Carrying a lower bound's operators from one molecule to another: 7 electrons in 5 orbitals of HC≡C···Cl···CHO with Cl 2.98 Å from C2 and 1.88 Å from C5

The reacting complex HC≡C···Cl···CHO, with Cl 2.98 Å from C2 and 1.88 Å from C5, in a straight line. It lies in the xy plane. We keep 7 electrons in 5 localized ROHF/6-31G orbitals of the doublet, and freeze the other 38. Filled in the mean field: 1 = σ(Cl–C5), 2 = p(O), 3 = pz(Cl). Half filled: 4 = sp(C2). Empty: 5 = σ*(Cl–C5).

Let a_p and b_p remove an up and a down electron from orbital p, and E_pq = a_p†a_q + b_p†b_q. Then H = Σ h_pq E_pq + ½ Σ (pq|rs) (E_pq E_rs − δ_qr E_ps) is defined by these rounded integrals, with h_pq = h_qp and (pq|rs) = (qp|rs) = (rs|pq). Any others are set to zero. That can drop small repulsion integrals. With that and the rounding, this H is only a model of the active space. Energies are in millihartree.
h11 = −2841, h22 = −2378, h33 = −2417, h44 = −1530, h55 = −2195, h12 = 80, h14 = −43, h15 = −53, h24 = −9, h25 = −56, h45 = 61
(11|11) = 559, (11|22) = 281, (11|33) = 419, (11|44) = 168, (11|55) = 502, (22|22) = 730, (22|33) = 204, (22|44) = 108, (22|55) = 355, (33|33) = 514, (33|44) = 197, (33|55) = 369, (44|44) = 659, (44|55) = 165, (55|55) = 515
(12|12) = 9, (13|13) = 28, (14|14) = 4, (15|15) = 133, (25|25) = 52, (35|35) = 15, (45|45) = 5
(11|12) = −6, (11|14) = 24, (11|15) = −5, (11|25) = 57, (11|45) = −16, (22|12) = −14, (22|14) = 14, (22|15) = −70, (22|24) = 23, (22|25) = −119, (22|45) = −20, (33|12) = 18, (33|14) = 10, (33|15) = 90, (33|25) = 41, (33|45) = −2, (44|12) = 8, (44|14) = −29, (44|15) = 32, (44|24) = −15, (44|25) = 13, (44|45) = 38, (55|12) = −18, (55|14) = 23, (55|15) = −59, (55|24) = 3, (55|25) = 40, (55|45) = −20
(12|14) = −2, (12|15) = 32, (12|25) = −4, (12|45) = 3, (13|23) = 4, (13|35) = 17, (14|15) = −8, (14|25) = 3, (14|45) = −3, (15|45) = 12, (23|35) = 3, (24|25) = −7

E₀ is the lowest energy of this finite-basis H for 7 electrons with total spin 1/2. ⟨H⟩ is linear in the moments γ_pq = ⟨E_pq⟩ and Γ(pq|rs) = ⟨E_pq E_rs⟩ − δ_qr γ_ps, the spin-free one- and two-electron reduced density matrices (RDMs). As H is real, we can take the state to be real, with γ_pq = γ_qp and Γ(pq|rs) = Γ(rs|pq) = Γ(qp|sr). Minimizing ⟨H⟩ over all values of the moments that meet a chosen set of necessary conditions is a semidefinite program, and gives a lower bound (the variational 2-RDM method, or bootstrap).

Our operators are the excitations E_pq, the triplet excitations M_pq = √6 b_p†a_q, the singlet pairs S_pq = b_q a_p + b_p a_q, the triplet pairs T_pq = √6 a_q a_p, the hole pairs S† and T†, and c_p = √2 a_p and c†. The square roots only clear fractions. Averaging a state over all directions of its spin leaves γ and Γ unchanged, so we always do so, for trial states too. Then γ and Γ determine the averages of our operators' products. Normal ordering gives
⟨E_pq†E_rs⟩ = δ_pr γ_qs + Γ(qp|rs)
⟨S_pq†S_rs⟩ = Γ(pr|qs) + Γ(ps|qr)
⟨T_pq†T_rs⟩ = Γ(pr|qs) − Γ(ps|qr)
For holes, add 2δ_pq w_rs + 2δ_rs w_pq − δ_ps w_rq − δ_rq w_ps to each Γ(pq|rs), where w = δ − γ.

The N-representability conditions that we impose are:
- Sum rules, two for the number of electrons and one for the total spin: Σ γ_pp = 7, Σ_r Γ(pq|rr) = 6γ_pq and Σ Γ(pq|qp) = −12.
- Box bounds: 0 ≤ γ_pp ≤ 2, 0 ≤ Γ(pp|qq) ≤ 4, and any other γ is within ±1 and Γ within ±2.
- ⟨A†A⟩ ≥ 0 for each single operator A above.
- The square O†O has ⟨O†O⟩ ≥ 0 for every real combination O of the operators in a chosen basis, so that their moment matrix ⟨A†B⟩ is positive semidefinite. It has a block for each type of operator, and the constant 1 counts as type E. Complete blocks give the P (S, T), Q (S†, T†) and G (E, M) conditions.

This H is small enough to diagonalize, so we do that first. To make a trial state, we take the main kets of the exact lowest state, and optimize and round their amplitudes. This trial state, which we don't normalize, gives an upper bound. In its kets, pq creates the singlet pair a_p†b_q† + a_q†b_p†, pp creates a_p†b_p†, and a lone p creates a_p†.
ψ = 500|11 22 33 4⟩ − 52|22 33 55 4⟩ − 18|11 33 55 4⟩ − 7|15 22 33 4⟩ − 6|11 22 55 4⟩ + 6|22 33 55 1⟩ + 5|12 33 55 4⟩ − 5|22 33 44 5⟩ − 3|11 33 44 5⟩ − 3|22 33 45 1⟩ + 2|11 25 33 4⟩
Its energy is U ≈ −10531.300, and its correlation energy, counted from its first ket, is 16.3. The orbitals hold 1.98, 2.00, 2.00, 1.00 and 0.03 electrons, each rounded separately. By the gap we mean U minus the lower bound, and by a gain or loss a rise or fall of the lower bound. We also solve with complete blocks beforehand, and use that bound and E₀ to judge our progress and decide when to stop.

We start from 15 operators, and add 27 by a quick search that, after each solve, takes the candidate with the highest estimated gain per operator. That gives this basis:
Complete blocks: S
Block E: E15, E21, E22, E24, E25, E33, E41, E42, E44
Block S†: all but S34† and S45†
Block T: T34, T35
Block T†: T12†, T15†, T25†
The bound is then −10540.56.

At each step we look for single operators or small groups that would rule out the current minimizer, and shortlist them, mainly by cheap estimates that use ψ. We try each candidate by solving again, and keep the one that raises the bound most per operator. Those that we show or work through are picked afterwards: the winner, and a sample that favours large gains and violations. Choices are made before rounding, and ties or very near ties are broken arbitrarily. Gains, losses and computed bounds follow from the rounded gaps, so a very small gain or loss shows as zero. Moments, matrix entries, weights and other diagnostics are each rounded from unrounded values, so they can disagree in the last digits, or show as zero when small. Numbers are computed in floating point unless they are called proved. Proved bounds are rounded outwards, and the windows between them come from the printed numbers, as do percentages. By the minimizer we mean the optimal moments, taken near their analytic centre if they aren't unique.

The dual solution is a certificate: it writes ⟨H⟩ as the bound plus nonnegative terms, such as weighted squares. A term's slack is its value in ψ, so the slacks add up to the gap and show where the bound, or ψ, falls short. In a tight certificate, an operator's square can therefore have a large weight only if the operator nearly annihilates ψ. A certificate's split into squares isn't unique, so squares that we quote in different places can come from different splits.

Step 1. The gap is 9.26. We try 23 candidates.
Terms with most slack, taking at most one from each block: the square of T35 + 0.2 T34 with weight 15 has 2.9; the square of S15 − 0.55 S55 + 0.48 S45 + 0.3 S44 + … with weight 74 has 1.6; the square of E25 − 0.9 E15 + 0.55 E44 − 0.29 E33 + … with weight 32 has 1.0.
As a check, we then solve for each operator not yet in block E, with these gains: the constant → 0.05; E11 → 0.04; E12 → 0.07; E13 → 0.00; E14 → 5.55; E23 → 0.00; E31 → 0.00; E32 → 0.00; E34 → 0.00; E35 → 0.00; E43 → 0.00; E45 → 5.30; E51 → 0.81; E52 → 0.18; E53 → 0.00; E54 → 4.50; E55 → 0.06.
And for each not yet in block S†: S34† → 1.58; S45† → 2.38.
And for each not yet in block T: T12 → 0.00; T13 → 0.08; T14 → 0.00; T15 → 0.00; T23 → 0.01; T24 → 0.00; T25 → 0.00; T45 → 0.00.
And for each not yet in block T†: T13† → 0.00; T14† → 5.52; T23† → 0.00; T24† → 0.01; T34† → 0.00; T35† → 0.00; T45† → 0.13.
The best of these is also the best of our candidates. We keep E14, which moves an electron from sp(C2) to σ(Cl–C5). Since E14 puts an electron into the nearly full σ(Cl–C5), it nearly annihilates ψ, and its square averages to only 0.011 there. The new certificate has E14 in the square of E14 + 0.69 E24 + 0.45 E15 − 0.4 E21 + …, with weight 13.

If a square averages to −v at the minimizer, forcing it up to zero should raise the bound by about kv²/2, where k is its stiffness. A new operator often gains more than that, since it allows other squares too. One extra solve gives the stiffness of every square: 1/k = gᵀ(∇²Φ)⁻¹g, where g is the gradient of that average with respect to the independent moments, and Φ = −μ Σ log det is the interior-point solver's barrier, summed over the blocks and scalar inequalities, at the central path's point with μ = gap/200. These estimates can be a poor guide, so we leave them out at steps where box bounds account for much of the gap, and out of a step's table, or its set of worked examples, if that has an estimate far above the gap.

Step 2. The gap is 3.71. We try 23 candidates, and show 11.
Slack in each block or other part of the certificate, leaving out any that rounds to zero: single operators 0.16, E 1.45, S 1.50, S† 0.57, T† 0.03.
Terms with most slack: the square of S45 − 0.69 S55 + 0.56 S44 − 0.16 S25 + … with weight 30 has 1.1; the square of E25 − 0.89 E15 − 0.5 E33 + 0.43 E44 + … with weight 40 has 1.0.
(a) The minimizer has Γ(14|45) = 0.13 (0.02 in ψ; coefficient −6 in ⟨H⟩, counting every term with this moment) and Γ(14|41) = −0.998 (−0.989 in ψ; coefficient 4 in ⟨H⟩). For A = S14† and B = S45†,
⟨A†A⟩ = 2 − γ11 − γ44 + Γ(11|44) + Γ(14|41) = 0.002
⟨A†B⟩ = −γ15 + Γ(14|45) + Γ(15|44) = 0.13, ⟨B†B⟩ = 2 − γ44 − γ55 + Γ(44|55) + Γ(45|54) = 0.99
So O = A − 0.1B has ⟨O†O⟩ = −0.014, against 0.017 in ψ.
Adding S45† would give the enlarged matrix the lowest eigenvalue −0.077, whose eigenvector's square has stiffness 140, which suggests a gain of 0.42. It gains 1.02.
(b) The minimizer has γ55 = 0.033 (0.025 in ψ). For A = T25† and B = T45†,
⟨A†A⟩ = 6 − 3γ22 − 3γ55 + Γ(22|55) − Γ(25|52) = 0
⟨A†B⟩ = −3γ24 + Γ(24|55) − Γ(25|54) = −0.078, ⟨B†B⟩ = 6 − 3γ44 − 3γ55 + Γ(44|55) − Γ(45|54) = 2.94
So O = A + 0.03B has ⟨O†O⟩ = −0.0020, against 0.0028 in ψ.
Adding T45† would give eigenvalue −0.0034 and stiffness 3000, so we expect 0.02. It gains 0.07.
(c) The minimizer has Γ(14|15) = 0.08 (0.01 in ψ; coefficient −16 in ⟨H⟩) and Γ(15|24) = 0.05 (0.00 in ψ; coefficient 0 in ⟨H⟩). For A = E15, B = E24, C = E41 and D = E51,
⟨A†A⟩ = γ55 + Γ(15|51) = 0.027
⟨A†B⟩ = Γ(15|42) = 0.0032, ⟨B†B⟩ = γ44 + Γ(24|42) = 0.002
⟨A†C⟩ = Γ(14|15) = 0.082, ⟨B†C⟩ = Γ(14|24) = 0.000, ⟨C†C⟩ = γ11 + Γ(14|41) = 0.98
⟨A†D⟩ = Γ(15|15) = −0.227, ⟨B†D⟩ = Γ(15|24) = 0.051, ⟨C†D⟩ = Γ(14|51) = 0.05, ⟨D†D⟩ = γ11 + Γ(15|51) = 1.97
So O = A − 0.7B − 0.1C + 0.1D has ⟨O†O⟩ = −0.017, against 0.010 in ψ.
Adding E51 would give eigenvalue −0.020 and stiffness 1400, so we expect 0.28. It gains 1.45.
Gains from other candidates: the constant → 0.19; E52 → 0.25; M15, M25 and M51 → 0.36; M33 and M45 → 0.00; M33, M45 and M55 → 0.43; M45 and M55 → 0.43; S34† → 0.00; T14† → 0.05.
We keep E51, which moves an electron from σ(Cl–C5) to σ*(Cl–C5). To see why E15 and E51 go together, note that E15|22 33 55 4⟩ = E51|11 22 33 4⟩. These kets have amplitudes −52 and 500 in ψ, so they cancel in E15 + 0.1 E51. Its square averages to 0.0010 in ψ, against 0.022 for E15 alone. The new certificate has E51 in the square of E15 − 0.24 E25 + 0.2 E33 + 0.11 E51 + …, with weight 163, and its cross terms with E51 supply 35 of the coefficient 133 of Γ(15|15) in ⟨H⟩.

In tables, O combines the new operators, and perhaps some already in the basis, so that its square has a negative average at the minimizer.

Steps 3 to 6, showing only what we keep:
step | gap | add | O | ⟨O†O⟩ | in ψ | gain
3 | 2.261 | S45† | S14† + 0.6 S22† − 0.2 S45† | −0.051 | 0.043 | 0.968
4 | 1.293 | T14† | T12† − 0.9 T14† | −0.31 | 0.027 | 0.203
5 | 1.090 | E52 | E25 − 0.6 E44 + 0.3 E33 + 0.04 E52 | −0.0017 | 0.00048 | 0.123
6 | 0.967 | E54 | E14 − 0.9 E15 − 0.13 E54 − 0.1 E51 | −0.0028 | 0.021 | 0.061

With 6 operators added, the gap is 0.906. We stop here, and accept this gap against the 0.172 that complete blocks would leave. We try removing each operator in turn, and drop S13, S23, S24, S34, S35, T34 and T35, which add little. The gap is then 0.907.

The sum-of-squares certificate for the conditions that we chose, rounded to rational numbers and verified in exact arithmetic, proves E₀ ≥ −10532.208. These are some of its main squares:
weight | operator | slack
161 | S22† − 0.5 S25† − 0.07 S12† + 0.05 S24† + … | 0.01
158 | S55 − 0.3 S15 + 0.1 S11 − 0.05 S45 + … | 0.12
140 | E15 − 0.37 E25 + 0.2 E33 − 0.15 E22 + … | 0.07
82 | S11† + 0.15 S25† + 0.11 S55† + 0.1 S33† + … | 0.01
Since S22† puts an electron into the nearly full p(O), it nearly annihilates ψ, and its square averages to only 0.0053 there.
Note that S55|22 33 55 4⟩ = S11|11 22 33 4⟩. These kets have amplitudes −52 and 500 in ψ, so they cancel in S55 + 0.1 S11. Its square averages to 0.0072 in ψ, against 0.050 for S55 alone.
Note that S11†|22 33 55 4⟩ = S55†|11 22 33 4⟩. These kets have amplitudes −52 and 500 in ψ, so they cancel in S11† + 0.1 S55†. Its square averages to 0.00046 in ψ, against 0.043 for S11† alone.

With the trial state, we have proved −10532.208 ≤ E₀ ≤ −10531.299, a window of 0.909, or 5.6% of ψ's correlation energy. Our earlier diagonalization gave E₀ ≈ −10531.326, so the lower bound is off by 0.882 and the upper by 0.027.

The next molecule: The reacting complex CH₃O···F···SiH₃, with F 2.43 Å from O and 1.78 Å from Si, in a straight line. Its heavy atoms lie in the xy plane. We keep 7 electrons in 5 localized ROHF/6-31G* orbitals of the doublet, and freeze the other 36. Filled in the mean field: 1 = σ(F–Si), 2 = pz(F), 3 = p(F). Half filled: 4 = p(O). Empty: 5 = σ*(F–Si). We choose molecules whose active orbitals, when localized, have the same pattern of σ and π bonds, if any. We number each one's orbitals to match the last as well as we can, by their integrals and mean-field density, and carry each operator over by those numbers. H now has these integrals:
h11 = −4958, h22 = −4618, h33 = −4616, h44 = −1815, h55 = −2384, h13 = 1, h14 = 65, h15 = −826, h34 = −9, h35 = 2, h45 = 2
(11|11) = 913, (11|22) = 753, (11|33) = 752, (11|44) = 191, (11|55) = 482, (22|22) = 863, (22|33) = 779, (22|44) = 216, (22|55) = 410, (33|33) = 863, (33|44) = 217, (33|55) = 410, (44|44) = 779, (44|55) = 150, (55|55) = 387
(12|12) = 79, (13|13) = 79, (14|14) = 2, (15|15) = 101, (23|23) = 42, (25|25) = 15, (35|35) = 15
(11|14) = −23, (11|15) = 174, (11|34) = 2, (22|14) = −15, (22|15) = 168, (22|34) = 2, (22|45) = −2, (33|14) = −15, (33|15) = 168, (33|34) = 2, (33|45) = −2, (44|14) = 18, (44|15) = 21, (44|45) = −22, (55|14) = −12, (55|15) = 28, (55|45) = 5
(12|25) = 21, (13|35) = 21, (14|15) = −3, (15|45) = −4

As before, we first diagonalize H, solve with complete blocks, and make a trial state:
ψ = 1000|11 22 33 4⟩ − 49|22 33 55 4⟩ − 8|11 22 55 4⟩ − 8|11 33 55 4⟩ − 7|15 22 33 4⟩ + 5|11 22 33 5⟩ − 4|11 22 35 4⟩ − 3|22 33 55 1⟩
Its energy is U ≈ −17583.264, and its correlation energy, counted from its first ket, is 5.3. The orbitals hold 2.00, 2.00, 2.00, 1.00 and 0.01 electrons, each rounded separately.

With the same 41 operators, the bound is −17606.16 and the gap is 22.90. This is what removing some of them would lose, for the last H and for this one:
operator | loss before | loss now
E24 | 0.870 | 0.01
S11 | 3.11 | 0.28
S44 | 11.91 | 2.88
S14† | 23.68 | 29.4
S15† | 7.42 | 6.43
S22† | 14.43 | 177.2
S44† | 1.091 | 0.12
S55† | 5.19 | 2.37
T15† | 4.80 | 0.00

Step 1. The gap is 22.90. We try 30 candidates, and show 9.
Slack by part: box bounds 22.8, S† 0.1.
(a) The minimizer has Γ(13|41) = 1.60 (0.00 in ψ; coefficient 0 in ⟨H⟩), γ11 = 1.99, Γ(13|31) = −1.99 and Γ(14|41) = −1.00. For O = E31 − 0.7 E41,
⟨O†O⟩ = [γ11 + Γ(13|31)] + 0.49[γ11 + Γ(14|41)] − 1.4Γ(13|41) = 0.00 + 0.49 − 2.24 = −1.75, against 0.49 in ψ.
Adding E31 would constrain γ13, whose box-bound term has slack 2.0. It gains 2.80.
(b) The minimizer has Γ(34|44) = 2 (0.00 in ψ; coefficient 0 in ⟨H⟩), Γ(33|34) = −2 (0.00 in ψ; coefficient 4 in ⟨H⟩), γ33 = 2.00, γ34 = −0.40, γ44 = 1.00, Γ(33|33) = 2.00, Γ(33|44) = 2.00, Γ(34|43) = −1 and Γ(44|44) = 0.00. For O = E34 − 0.8 E44 + 0.6 E33,
⟨O†O⟩ = [γ44 + Γ(34|43)] + 0.64[γ44 + Γ(44|44)] + 0.36[γ33 + Γ(33|33)] − 1.6Γ(34|44) + 1.2[γ34 + Γ(33|34)] − 0.96Γ(33|44) = 0.00 + 0.64 + 1.44 − 3.20 − 2.88 − 1.92 = −5.92, against 0.16 in ψ.
Adding E34 would constrain Γ(34|44), Γ(22|34) and Γ(33|34), whose box-bound terms have slack 7.2 + 0.8 + 0.8 = 8.8. It gains 8.83.
(c) For O = S34† − S44†,
⟨O†O⟩ = [2 − γ33 − γ44 + Γ(33|44) + Γ(34|43)] + [4 − 4γ44 + 2Γ(44|44)] − 2[2Γ(34|44) − 2γ34] = 0.00 + 0.00 − 9.60 = −9.60, against less than 0.1 in ψ.
Adding S34† would constrain Γ(34|44), γ35, γ13 and Γ(33|34), whose box-bound terms have slack 7.2 + 4.0 + 2.0 + 0.8 = 14.0. It gains 8.82.
Gains from other candidates: E43 → 7.82; E53 → 3.55; S23 → 3.68; S34 → 7.60; S35 → 6.73; T23† → 0.00.
We keep E34, which moves an electron from p(O) to p(F).

Step 2. The gap is 14.07. We try 29 candidates, and show 8.
Terms with most slack: 2.8(2 − Γ(34|55)) has 5.7; 4.0(1 + γ35) has 4.0; 2.0(1 + γ13) has 2.0.
(a) The minimizer has Γ(35|55) = −1 (0.00 in ψ; coefficient 0 in ⟨H⟩), Γ(33|55) = 0.01, Γ(35|53) = −0.01 and Γ(55|55) = 0.01. For O = S35 + S55,
⟨O†O⟩ = [Γ(33|55) + Γ(35|53)] + 2Γ(55|55) + 4Γ(35|55) = 0.00 + 0.02 − 4.00 = −3.98, against 0.02 in ψ.
Adding S35 would constrain Γ(34|55) and Γ(35|54), whose box-bound terms have slack 5.7 + 0.7 = 6.4. It gains 5.97.
(b) The minimizer has Γ(34|55) = 2 (0.00 in ψ; coefficient 0 in ⟨H⟩), γ44 = 1.00, γ55 = 0.01 and Γ(34|43) = −1.00. For O = E34 − E55,
⟨O†O⟩ = [γ44 + Γ(34|43)] + [γ55 + Γ(55|55)] − 2Γ(34|55) = 0.00 + 0.02 − 4.00 = −3.98, against 0.01 in ψ.
Adding E55 would constrain Γ(34|55), whose box-bound term has slack 5.7. It gains 6.28.
Gains from other candidates: E11 → 1.68; M11 and M31 → 2.00; M34 and M55 → 6.87; M35 and M45 → 5.44; S23 → 3.68; T13† → 2.37.
We keep E55, which counts the electrons in σ*(F–Si). The new certificate has E55 in the square of E15 − 0.3 E44 + 0.23 E34 − 0.05 E55 + …, with weight 130.

Step 3. The gap is 7.79. We try 27 candidates, and show 9.
Slack by part: box bounds 7.7, E 0.1.
(a) The minimizer has Γ(35|55) = −1 (0.00 in ψ; coefficient 0 in ⟨H⟩), Γ(33|55) = 0.01, Γ(35|53) = −0.01 and Γ(55|55) = 0.01. For O = S35 + S55,
⟨O†O⟩ = [Γ(33|55) + Γ(35|53)] + 2Γ(55|55) + 4Γ(35|55) = 0.00 + 0.02 − 4.00 = −3.98, against 0.02 in ψ.
Adding S35 gains 7.50.
(b) The minimizer has Γ(11|34) = −2 (0.00 in ψ; coefficient 4 in ⟨H⟩), γ11 = 1.99, γ22 = 2.00, γ44 = 1.00, Γ(11|11) = 1.99, Γ(11|22) = 3.99, Γ(22|22) = 2.00, Γ(22|34) = −0.02 and Γ(34|43) = −1.00. For O = E34 + 0.8 E11 − 0.5 E22,
⟨O†O⟩ = [γ44 + Γ(34|43)] + 0.64[γ11 + Γ(11|11)] + 0.25[γ22 + Γ(22|22)] + 1.6Γ(11|34) − Γ(22|34) − 0.8Γ(11|22) = 0.00 + 2.55 + 1.00 − 3.20 + 0.02 − 3.19 = −2.82, against 0.36 in ψ.
Adding E11 would constrain Γ(11|34), whose box-bound term has slack 1.7. It gains 1.69.
Gains from other candidates: the constant → 1.69; E23 → 1.69; M11 and M31 → 2.00; S34 → 0.00; T13† → 1.69; c3 and c5 → 3.58; c1†, c3† and c5† → 5.91.
We keep S35, which takes a singlet pair from p(F) and σ*(F–Si).

With 3 operators added, the gap is 0.288. We stop here, and accept this gap against the 0.013 that complete blocks would leave. We try removing each operator in turn, and drop 9 that add little. We keep these, with a gap of 0.294:
Block E: E14, E15, E21, E22, E24, E33, E34, E44, E51, E54, E55
Block S: all but S12, S13, S23, S24, S25 and S34
Block S†: all but S23† and S34†
Block T†: T12†, T25†

The sum-of-squares certificate for the conditions that we chose, rounded to rational numbers and verified in exact arithmetic, proves E₀ ≥ −17583.558. These are some of its main squares:
weight | operator | slack
364 | E15 − 0.21 E44 + 0.12 E33 + 0.05 E51 + … | 0.007
226 | S11† + 0.17 S15† + 0.09 S22† + 0.09 S33† + … | 0.012
201 | S22† + 0.04 S33† + 0.04 S15† + … | 0.001
101 | S55 − 0.34 S15 + 0.05 S11 + 0.03 S45 + … | 0.009
Note that E15|22 33 55 4⟩ = E51|11 22 33 4⟩. These kets have amplitudes −49 and 1000 in ψ, so they cancel in E15 + 0.049 E51. Its square averages to 0.00021 in ψ, against 0.0050 for E15 alone.

With the trial state, we have proved −17583.558 ≤ E₀ ≤ −17583.263, a window of 0.295, or 5.6% of ψ's correlation energy. Our earlier diagonalization gave E₀ ≈ −17583.269, so the lower bound is off by 0.289 and the upper by 0.006.

The next molecule: The radical CH₂NO (SMILES N=C[O]), with its N–C bond stretched from 1.27 to 1.90 Å. It lies in the xy plane. We keep 7 electrons in 5 localized ROHF/cc-pVDZ orbitals of the doublet, and freeze the other 16. Filled in the mean field: 1 = σ(N–C), 2 = pz(N), 3 = p(O). Half filled: 4 = sp(N). Empty: 5 = σ*(N–C). H now has these integrals:
h11 = −3559, h22 = −2993, h33 = −2347, h44 = −2981, h55 = −2575, h13 = −14, h14 = −122, h15 = −297, h34 = 96, h35 = 109, h45 = 146
(11|11) = 616, (11|22) = 575, (11|33) = 232, (11|44) = 551, (11|55) = 501, (22|22) = 623, (22|33) = 199, (22|44) = 547, (22|55) = 432, (33|33) = 706, (33|44) = 214, (33|55) = 368, (44|44) = 611, (44|55) = 434, (55|55) = 557
(12|12) = 102, (13|13) = 6, (14|14) = 99, (15|15) = 93, (24|24) = 34, (25|25) = 18, (34|34) = 13, (35|35) = 58, (45|45) = 56
(11|13) = −10, (11|14) = 14, (11|15) = 112, (11|34) = −34, (11|35) = −54, (11|45) = −51, (22|13) = −14, (22|14) = 46, (22|15) = 102, (22|34) = −33, (22|35) = −41, (22|45) = −71, (33|13) = −9, (33|14) = −23, (33|15) = −42, (33|34) = 59, (33|35) = 104, (33|45) = 62, (44|13) = −14, (44|14) = 85, (44|15) = 74, (44|34) = −37, (44|35) = −38, (44|45) = −76, (55|13) = 7, (55|14) = −26, (55|15) = 21, (55|34) = −17, (55|35) = −51, (55|45) = 16
(12|23) = −6, (12|24) = 24, (12|25) = 26, (13|14) = −12, (13|15) = −15, (13|34) = −2, (13|35) = −10, (13|45) = 7, (14|15) = 2, (14|34) = −8, (14|35) = 5, (14|45) = −14, (15|34) = −6, (15|35) = −2, (15|45) = −38, (23|24) = −3, (23|25) = −3, (24|25) = −2, (34|35) = 25, (34|45) = 6

As before, we first diagonalize H, solve with complete blocks, and make a trial state:
ψ = 200|11 33 44 2⟩ − 15|11 33 55 2⟩ − 10|33 44 55 2⟩ + 9|11 33 45 2⟩ − 8|14 33 55 2⟩ − 7|11 44 55 2⟩ − 7|12 33 44 5⟩ + 4|11 24 33 5⟩ − 3|15 33 44 2⟩
Its energy is U ≈ −12591.573, and its correlation energy, counted from its first ket, is 15.6. The orbitals hold 1.99, 1.00, 2.00, 1.98 and 0.03 electrons.

With the same 35 operators, the bound is −13170 and the gap is 578. This is what removing some of them would lose, for the last H and for this one:
operator | loss before | loss now
E14 | 17.86 | 262
E34 | 15.89 | 528
E44 | 7.91 | 235
S44 | 3.12 | 5
S45 | 10.12 | 1
S12† | 0.033 | 76
S22† | 177.7 | 167
T12† | 0.007 | 0

Step 1. The gap is 578. We try 25 candidates, and show 9.
(a) The minimizer has Γ(13|54) = −2 (0.00 in ψ; coefficient 14 in ⟨H⟩), Γ(14|53) = −2 (0.00 in ψ; coefficient 10 in ⟨H⟩), Γ(11|55) = 0.52, Γ(15|51) = −0.16, Γ(33|44) = 3.11 and Γ(34|43) = −1.53. For O = S15 + 0.9 S34,
⟨O†O⟩ = [Γ(11|55) + Γ(15|51)] + 0.81[Γ(33|44) + Γ(34|43)] + 1.8[Γ(13|54) + Γ(14|53)] = 0.36 + 1.28 − 7.20 = −5.56, against 1.6 in ψ.
Adding S34 would constrain Γ(34|53), Γ(13|14), Γ(13|54), Γ(14|53) and 2 more, whose box-bound terms have slack 97 + 48 + 28 + 20 + 16 = 209. It gains 188.
(b) The minimizer has Γ(13|34) = 2 (−0.01 in ψ; coefficient −4 in ⟨H⟩), Γ(13|14) = 2 (0.00 in ψ; coefficient −24 in ⟨H⟩), γ11 = 1.93, γ14 = 0.06, γ44 = 1.73, Γ(13|31) = −1.78, Γ(14|41) = −1.66 and Γ(14|43) = −0.02. For O = E31 − 0.7 E14 − 0.7 E34,
⟨O†O⟩ = [γ11 + Γ(13|31)] + 0.49[γ44 + Γ(14|41)] + 0.49[γ44 + Γ(34|43)] − 1.4Γ(13|14) − 1.4[γ14 + Γ(13|34)] + 0.98Γ(14|43) = 0.15 + 0.03 + 0.10 − 2.80 − 2.88 − 0.02 = −5.42, against 0.01 in ψ.
Adding E31 would constrain Γ(13|14), Γ(13|54) and Γ(13|34), whose box-bound terms have slack 48 + 28 + 8 = 84. It gains 179.
(c) The minimizer has Γ(22|35) = 2 (0.00 in ψ; coefficient −82 in ⟨H⟩), Γ(35|44) = −2 (0.00 in ψ; coefficient −76 in ⟨H⟩), γ22 = 1.22, γ33 = 1.82, Γ(22|22) = 0.55, Γ(22|44) = 2.04, Γ(35|53) = 0.07 and Γ(44|44) = 1.51. For O = E22 − E53 − 0.8 E44,
⟨O†O⟩ = [γ22 + Γ(22|22)] + [γ33 + Γ(35|53)] + 0.64[γ44 + Γ(44|44)] − 2Γ(22|35) − 1.6Γ(22|44) + 1.6Γ(35|44) = 1.77 + 1.89 + 2.07 − 4.00 − 3.26 − 3.20 = −4.73, against 2.3 in ψ.
Adding E53 would constrain Γ(15|53), Γ(22|35) and Γ(35|44), whose box-bound terms have slack 92 + 8 + 4 = 104. It gains 42.
Gains from other candidates: E32 → 10; E35 → 187; M13 and M45 → 29; M33 and M45 → 96; M34 and M35 → 136; S34† → 350.
We keep S34†, which puts a singlet pair into p(O) and sp(N).

Step 2. The gap is 228.0. We try 23 candidates, and show 11.
(a) The minimizer has Γ(13|55) = −1.95 (0.00 in ψ; coefficient 14 in ⟨H⟩), γ11 = 1.98, γ55 = 0.08, Γ(13|31) = −1.91 and Γ(55|55) = 0.07. For O = E31 + E55,
⟨O†O⟩ = [γ11 + Γ(13|31)] + [γ55 + Γ(55|55)] + 2Γ(13|55) = 0.07 + 0.15 − 3.90 = −3.68, against 0.06 in ψ.
Adding E31 would constrain Γ(13|22) and Γ(13|54), whose box-bound terms have slack 92 + 8 = 100. It gains 101.2.
(b) The minimizer has Γ(12|23) = 2 (0.00 in ψ; coefficient −12 in ⟨H⟩) and Γ(13|22) = 2 (0.00 in ψ; coefficient −28 in ⟨H⟩). For A = S12† and B = S23†,
⟨A†A⟩ = 2 − γ11 − γ22 + Γ(11|22) + Γ(12|21) = 0.01
⟨A†B⟩ = −γ13 + Γ(12|23) + Γ(13|22) = 3.98, ⟨B†B⟩ = 2 − γ22 − γ33 + Γ(22|33) + Γ(23|32) = 0
So O = A − B has ⟨O†O⟩ = −8.0, against 0.01 in ψ.
Adding S23† would constrain Γ(13|22), Γ(12|23), Γ(23|42) and Γ(23|52), whose box-bound terms have slack 92 + 24 + 12 + 12 = 140. It gains 74.8.
(c) The minimizer has Γ(14|53) = 2.00 (0.00 in ψ; coefficient 10 in ⟨H⟩), γ44 = 1.91, Γ(14|41) = −1.89 and Γ(35|53) = −0.07. For O = E14 − E35,
⟨O†O⟩ = [γ44 + Γ(14|41)] + [γ55 + Γ(35|53)] − 2Γ(14|53) = 0.02 + 0.01 − 4.00 = −3.97, against 0.02 in ψ.
Adding E35 gains 86.5.
Gains from other candidates: E13 → 98.7; E23 → 24.2; E45 → 61.9; M12 and M32 → 91.1; M12, M32 and M52 → 101.2; M13, M22 and M35 → 50.5; S12 and S23 → 35.1; T15† and T35† → 86.2.
We keep E31, which moves an electron from σ(N–C) to p(O).

Step 3. The gap is 126.8. We try 23 candidates, and show 9.
Terms with most slack: the square of E22 − 0.97 E33 + 0.56 E15 − 0.53 E54 + … with weight 101 has 56; 12(2 − Γ(12|23)) has 24.
(a) The minimizer has Γ(12|23) = 2 (0.00 in ψ; coefficient −12 in ⟨H⟩). For A = S12† and B = S23†,
⟨A†A⟩ = 2 − γ11 − γ22 + Γ(11|22) + Γ(12|21) = 0.01
⟨A†B⟩ = −γ13 + Γ(12|23) + Γ(13|22) = 2.17, ⟨B†B⟩ = 2 − γ22 − γ33 + Γ(22|33) + Γ(23|32) = 0
So O = A − B has ⟨O†O⟩ = −4.3, against 0.01 in ψ.
Adding S23† gains 49.2.
(b) The minimizer has Γ(12|23) = 2 (0.00 in ψ; coefficient −12 in ⟨H⟩). For A = T12† and B = T23†,
⟨A†A⟩ = 6 − 3γ11 − 3γ22 + Γ(11|22) − Γ(12|21) = 0.00
⟨A†B⟩ = 3γ13 + Γ(12|23) − Γ(13|22) = 2.01, ⟨B†B⟩ = 6 − 3γ22 − 3γ33 + Γ(22|33) − Γ(23|32) = 0
So O = A − B has ⟨O†O⟩ = −4.0, against 0.02 in ψ.
Adding T23† gains 33.0.
(c) The minimizer has Γ(22|45) = 0.73 (0.06 in ψ; coefficient −142 in ⟨H⟩), γ22 = 1.13, γ33 = 1.89, γ55 = 0.12, Γ(22|22) = 0.36, Γ(22|33) = 2.05, Γ(33|33) = 1.85, Γ(33|45) = −0.07 and Γ(45|54) = −0.10. For O = E45 − 0.7 E22 + 0.4 E33,
⟨O†O⟩ = [γ55 + Γ(45|54)] + 0.49[γ22 + Γ(22|22)] + 0.16[γ33 + Γ(33|33)] − 1.4Γ(22|45) + 0.8Γ(33|45) − 0.56Γ(22|33) = 0.02 + 0.73 + 0.60 − 1.02 − 0.06 − 1.15 = −0.88, against 0.042 in ψ.
Adding E45 gains 68.1.
Gains from other candidates: E13 → 6.0; M12 and M32 → 27.6; M13, M22 and M35 → 35.0; M22 and M31 → 20.2; S12 and S23 → 13.9; T24† → 1.8.
We keep E45, which moves an electron from σ*(N–C) to sp(N). The new certificate has E45 in the square of E45 − 0.46 E14 + 0.44 E33 − 0.4 E22 + …, with weight 110, and its cross terms with E45 supply −87 of the coefficient −142 of Γ(22|45) in ⟨H⟩.

Steps 4 to 10, showing only what we keep:
step | gap | add | O | ⟨O†O⟩ | in ψ | gain
4 | 58.7 | S23† | S12† − S23† | −4.0 | 0.01 | 48.5
5 | 10.21 | E43 | E15 − 0.8 E43 | −0.18 | 0.019 | 1.60
6 | 8.61 | E25 | E25 − 0.1 E24 | −0.018 | 0.016 | 1.34
7 | 7.27 | 1 | E31 − 0.9 E34 − 0.6 E22 − 0.5 E55 − 0.3 E44 + 1.2 | −0.018 | 0.011 | 1.10
8 | 6.17 | E13 | E13 + 0.9 E15 + 0.7 E45 | −0.067 | 0.014 | 0.60
9 | 5.57 | T24† | T12† − 0.5 T24† | −0.015 | 0.0028 | 0.48
10 | 5.09 | E35 | E35 + 0.7 E22 − 0.33 E44 − 0.3 E55 | −0.014 | 0.0055 | 0.30

With 10 operators added, the gap is 4.79. We stop here, and accept this gap against the 1.794 that complete blocks would leave. We try removing each operator in turn, and drop S35 and T25†, which add little. The gap is then 4.84.

The sum-of-squares certificate for the conditions that we chose, rounded to rational numbers and verified in exact arithmetic, proves E₀ ≥ −12596.42. These are some of its main squares:
weight | operator | slack
273 | E15 − 0.23 E33 − 0.12 E45 + 0.31 + … | 0.29
181 | S33† + 0.45 S35† + 0.25 S11† + 0.16 S34† + … | 0.09
96 | E45 + 0.58 E33 − 0.38 E22 − 0.6 + … | 0.27
54 | S55 + 0.25 S45 − 0.25 S15 − 0.08 S14 + … | 0.17

With the trial state, we have proved −12596.42 ≤ E₀ ≤ −12591.57, a window of 4.85, or 31% of ψ's correlation energy. Our earlier diagonalization gave E₀ ≈ −12591.80, so the lower bound is off by 4.62 and the upper by 0.23.

Here is a summary, with the gap that each H has if we give it the final basis, or complete blocks:
molecule | gap at first | added | dropped | kept | gap then | with the final basis | with complete blocks
1 | 9.26 | 6 | 7 | 41 | 0.907 | 5.34 | 0.172
2 | 22.90 | 3 | 9 | 35 | 0.294 | 0.098 | 0.013
3 | 578 | 10 | 2 | 43 | 4.84 | 4.84 | 1.794